A donor in an oblate valley and a parabolic well

The masses along x, y and z are 1, 1 and 0.5. In effective atomic units H = ½p_x² + ½p_y² + p_z² + 0.25z² − 1/r. Enclose E, the second level with L_z = m = 0 and even parity under z → −z, in the 3D continuum.

Bounds are rounded outwards (lower ones down, upper ones up). Gaps and percentages come from the printed numbers.

Without the attraction the spectrum starts at E₀ = 0.5, the zero-point energy of the well.

Lowering every inverse mass to 1 and dropping the harmonic term leaves a Coulomb level with n = 2, so E ≥ −1/(2·1·2²) ≥ −0.1250.

To prove E ≥ ε, show that H − ε has at most one negative eigenvalue. For a share t of the kinetic energy, write H − ε = [t(p² + λ²)/2 − 1/r] + W. The bracket is diagonal in the Sturmians, which are Coulomb functions with the common exponent λ and ⟨1/r⟩ = 1. Its entries are tλn − 1, with n = radial nodes + ℓ + 1, so only the first few are negative. W is a sum of squares ‖Xψ‖². Projecting each Xψ on a few Sturmians can only lower it, and leaves a finite matrix (Bazley–Fox).

Take t = 1, λ = 0.4 and ε = 0.1699, so that W = 0.5|p_z − ½iz|² + 0.125z² + 0.0001 in this sector, where |X|² means X†X. Drop the last term, which is positive. Let c₁ to c₈ be ψ's coefficients on (nℓ) = 1s, 2s, 3s, 3d, 4s, 4d, 5s, 5d. The bracket is nonnegative on all others, and on these it gives
  −0.6c₁² − 0.2c₂² + 0.2c₃² + 0.2c₄² + 0.6c₅² + 0.6c₆² + c₇² + c₈².
Projected on n ≤ 3, the term in |p_z − ½iz|² adds
  1.3881(c₁ − 2.6460c₂ + 2.5421c₃ + 3.4127c₄ − 0.94304c₅ − 1.6159c₆ + 0.10068c₇ + 0.16847c₈)²
  + 2.7832(c₂ − 3.0685c₃ − 1.5384c₄ + 2.8835c₅ + 3.5274c₆ − 0.83469c₇ − 1.3967c₈)².
The term in z² adds
  1.9531(c₁ − (3√2/2)c₂ + √3 c₃ + √6 c₄ − (1/2)c₅ − c₆)²
  + 4.8828(c₂ − √6 c₃ − (4√3/5)c₄ + (3√2/2)c₅ + (9√2/5)c₆ − (√10/5)c₇ − (2√7/5)c₈)².
The sum has the diagonal 2.74, 26.0, 70.5, 44.0, 47.4, 72.4, 4.91, 11.9. Eliminating c₈ down to c₁ gives the pivots 11.9, 1.33, 8.87, 1.06, 9.95, 0.416, −0.021, 0.194. With only one negative pivot, E ≥ 0.1699.

Now every square is projected on n ≤ N + 1 and ℓ ≤ max ℓ + 1. The upper bound is Rayleigh–Ritz's on n ≤ N, with its own λ, and both are checked in interval arithmetic.
N | max ℓ | functions | λ | t | lower | upper | gap/binding | seconds, given λ
2 | 1 | 2 | 0.8 | 0.46 | 0.22 | 1.31 | 7.6 | 0.09
3 | 2 | 4 | 0.75 | 0.42 | 0.272 | 0.57 | 2.1 | 0.09
5 | 4 | 9 | 1 | 0.24 | 0.319 | 0.424 | 0.74 | 0.1
7 | 6 | 16 | 1 | 0.2 | 0.344 | 0.383 | 0.27 | 0.08
10 | 9 | 30 | 1.5 | 0.105 | 0.3548 | 0.3671 | 0.086 | 0.1
14 | 13 | 56 | 1.5 | 0.1 | 0.35682 | 0.3592 | 0.017 | 0.1
20 | 17 | 108 | 2 | 0.063 | 0.35725 | 0.35769 | 0.0031 | 0.2
28 | 21 | 198 | 2.5 | 0.042 | 0.357331 | 0.357418 | 6.1e-4 | 0.2
40 | 27 | 378 | 3 | 0.03 | 0.3573521 | 0.3573635 | 8.0e-5 | 0.5
55 | 35 | 684 | 4 | 0.017 | 0.3573568 | 0.3573591 | 1.6e-5 | 2
The binding energy obeys 0.1426409 ≤ E₀ − E ≤ 0.1426432, and relative gaps use its lower end. The earlier lower bounds fall short of the best upper one by 338% (heaviest mass) and 131% (the worked projection).

At N = 28 and ε = 0.357331, W = 0.479(p_x² + p_y²) + 0.979|p_z − ½iz|² + 0.00525z² + 0.000919. Without the term in p_x² + p_y², the bound is −0.61; without |p_z − ½iz|², the bound is 0.07; without z², the bound is 0.3521.

Keeping only the lowest angular momenta, at N = 28 and the same λ, with t searched afresh:
max ℓ | its weight in ψ at N = 55 (uncertified) | lower | upper
0 | 0.4925 | 0.22 | 1.05
2 | 0.3394 | 0.304 | 0.52
4 | 0.1148 | 0.3498 | 0.414
6 | 0.0363 | 0.3559 | 0.380
8 | 0.0114 | 0.3568 | 0.3670

The best Ritz function's moments (uncertified) are ⟨1/r⟩ ≈ 0.259, ⟨x² + y²⟩ ≈ 32.8, ⟨z²⟩ ≈ 0.974, ⟨p_x² + p_y²⟩ ≈ 0.223 and ⟨p_z²⟩ ≈ 0.261.

Other levels, bounded the same way:
sector | level | lower | upper | level − E ≥ | ≤
m = 1, even in z | 1 | 0.31711 | 0.31712 | −0.04025 | −0.04023
m = 2, even in z | 1 | 0.42308 | 0.42322 | 0.06572 | 0.06587
m = 0, even in z | 1 | −0.12467 | −0.12461 | −0.48203 | −0.48196

Varying the coefficient of z²:
coefficient of z² | E₀ | binding at least | at most
0.04 | 0.2 | 0.13118 | 0.13120
0.16 | 0.4 | 0.13971 | 0.13973
0.25 | 0.5 | 0.14264 | 0.14265
0.64 | 0.8 | 0.14887 | 0.14896